Second-order bounds on the spatial extent of KO

KO has a bond of 2.35 Å, with z pointing from K to O. Ĥ is the Coulomb Hamiltonian of 5 electrons (22 more are frozen) in 12 orbitals: 8σ² 3π³ of Hartree–Fock (ROHF) in def2-TZVP, and the 9 virtual combinations with the largest summed exchange integrals with them. Its rounded integrals define a finite-basis problem, not the continuum one. Energies are in Eh, with totals counted from E(ROHF) = −673.997 Eh. The spin-averaged Fock levels are 8σ −0.327 (98% on O), 3π −0.317/−0.052, 4π 2.089/2.285, 9σ 2.168, 10σ 2.614, 5π 4.362/4.429, 11σ 4.376 and 1δ 4.419/4.443. Percentages are uncertified weights of orbitals on atoms and, below, of vectors in excitations i → a of the ROHF determinant (only the largest are listed).

ψ is the lowest of 2145 ²B₂ states (in C₂v), and A is the spatial extent, Σr² over the 5 active electrons, about the centre of nuclear charge (in a₀²). Operators are projected on these states. Enclose ⟨A⟩ in ψ with a width quadratic in the error of the trial states φ: Ritz vectors in the Hartree–Fock determinant's Krylov spaces. A sharp floor under the second level may be used. Bounds are rounded outwards. Widths are taken from the printed bounds; other table entries, intermediate steps and diagnostics use unrounded values.

As exceptions, shares of the width and ratios quoted in the text come from the printed numbers. The bound s on the sine of φ's angle to ψ is rounded up.

The one-electron matrix of A has the rounded eigenvalues 7.65, 8.23, 8.45, …, 14.78, 15.13, 17.99. Filling the unrounded ones from either end with 3 up spins and 2 down spins gives A₋ = 40.2 ≤ A ≤ A₊ = 81.1. The second ²B₂ level (87% 3π → 4π), rounded down, is β = 1.624. A verified Cholesky factorization of Ĥ − β plus a rank-one term proves that only ψ lies below it (this step needs the whole matrix, and is not timed below). Let E and a be the means in φ, r = (Ĥ − E)φ, σ = ‖r‖ and f = (A − a)φ. By Temple and Eckart, the sine of φ's angle to ψ is at most s = σ/√(σ² + (β − E)²).

For x ⊥ φ, subtracting [Ĥ, |x⟩⟨φ| − |φ⟩⟨x|] from A leaves ⟨A⟩ unchanged since ψ is an eigenstate (the hypervirial theorem). In φ, the mean becomes a′ = a − 2⟨r, x⟩ and the spread ρ = ‖f − Kx‖, where K is Ĥ − E projected off φ. Splitting ψ along and across φ then puts ⟨A⟩ between a′ ∓ 2sρ + s²(A∓ − a′ ∓ 2σ‖x‖), and solving Kx ≈ f removes the term linear in s.

Krylov 6 has E = −0.0856 and σ = 0.01339, so s = 0.01339/√(0.01339² + 1.7096²) ≈ 0.00784. It has a = 61.40093, ‖f‖ = 7.710 and ⟨r, f⟩ = 0.00874. On f, K has mean 3.6756 and root mean square 3.8065, so the best multiple is x = (3.6756/3.8065²) f = 0.254 f, with ρ = 7.710×√(1 − (3.6756/3.8065)²) ≈ 2.00. With x minimizing ρ among m vectors f, Kf, …:
m | ms | ρ | ‖x‖ | a′ | 2sρ | lower | upper
0 | – | 7.71 | 0 | 61.40093 | 0.121 | 61.27 | 61.53
1 | 24 | 2.00 | 1.96 | 61.39649 | 0.0314 | 61.363 | 61.430
2 | 55 | 0.533 | 2.34 | 61.39352 | 0.00835 | 61.383 | 61.404
4 | 97 | 0.0841 | 2.39 | 61.39336 | 0.00132 | 61.3907 | 61.3959
8 | 140 | 0.00872 | 2.39 | 61.39336 | 0.000137 | 61.3919 | 61.3948
16 | 240 | 3.24×10⁻⁵ | 2.39 | 61.39335 | 5.08×10⁻⁷ | 61.3920 | 61.3946

At m = 8 the bounds are 61.39336 − 0.000137 − 6.14×10⁻⁵×(21.19 + 0.064) and 61.39336 + 0.000137 + 6.14×10⁻⁵×(19.71 + 0.064). The two terms in ρ are then 9.4% of the width, against 93% at m = 0. The last x is 38% 8σ → 10σ, 20% 3π → 4π and 18% 3π → 5π, and its largest contributions to a′ − a are −0.0051 (3π → 4π) and −0.0021 (8σ → 9σ).

Diagonalization gives 61.3933478, from which these errors are counted. Each row uses the first m within 15% of its best width, and the last column divides its width by 0.118, the distance from ROHF's 61.511 to the uncertified true 61.393 (A₋ or A₊ marks a bound no better than that):
φ | dimension | σ | s | error of a | of the last a′ | width at m = 0 | m used | lower | upper | relative width
ROHF | 1 | 0.737 | 0.414 | 0.12 | −0.0081 | 21 | 4 | 56.8 | 65.7 | 75
Krylov 2 | 2 | 0.233 | 0.136 | 0.097 | −0.0041 | 5.1 | 4 | 60.92 | 61.83 | 7.7
Krylov 4 | 4 | 0.0314 | 0.0184 | 0.048 | 7.0×10⁻⁵ | 0.59 | 8 | 61.385 | 61.401 | 0.14
Krylov 6 | 6 | 0.0134 | 0.00784 | 0.0076 | 5.6×10⁻⁶ | 0.26 | 8 | 61.3919 | 61.3948 | 0.025
Krylov 8 | 8 | 0.00297 | 0.00174 | −0.00074 | 4.3×10⁻⁷ | 0.055 | 16 | 61.39328 | 61.39341 | 0.0011
Krylov 12 | 12 | 0.000378 | 0.000222 | −0.00025 | <10⁻⁸ | 0.0070 | 16 | 61.3933467 | 61.3933489 | 1.9×10⁻⁵

From Krylov 2 to Krylov 12, s falls 610-fold, the plain width 730-fold and the corrected one 410000-fold. The ROHF value, 61.5112209002, is first excluded by Krylov 4, and Krylov 12 proves that correlation in this space lowers ⟨A⟩ by 0.1178720 to 0.1178743 a₀². Of the uncertified shift, −0.118, changes of occupation (chiefly 8σ −0.012, 3π −0.018, 4π +0.013, 9σ +0.009 and 5π +0.003) supply −0.032. The other −0.086 is off-diagonal, A_pq times the density matrix, with its largest terms from 3π–4π (2×1.79×(−0.0133) ≈ −0.048), 8σ–9σ (2×1.37×(−0.0114) ≈ −0.031) and 9σ–10σ (2×3.84×0.00138 ≈ 0.011).

Changing K–O from 2.35 Å, with new orbitals, Krylov 12 gives:
K–O | ROHF | range | s | m | ρ | a′ | lower | upper
2.00 Å | 48.17 | [29.5, 65.4] | 0.00022 | 16 | 2.9×10⁻⁵ | 48.0546035 | 48.0546026 | 48.0546044
2.70 Å | 76.61 | [53, 98.4] | 0.00024 | 16 | 3.2×10⁻⁵ | 76.4984826 | 76.4984812 | 76.4984839
3.20 Å | 101.83 | [75.2, 127] | 0.00028 | 16 | 5.9×10⁻⁵ | 101.7350267 | 101.7350245 | 101.7350287
3.80 Å | 138.06 | [107.3, 167.6] | 0.00031 | 16 | 9.1×10⁻⁵ | 137.9743636 | 137.9743608 | 137.9743664

So ⟨A⟩ rises at each step from 2.00 Å to 3.80 Å.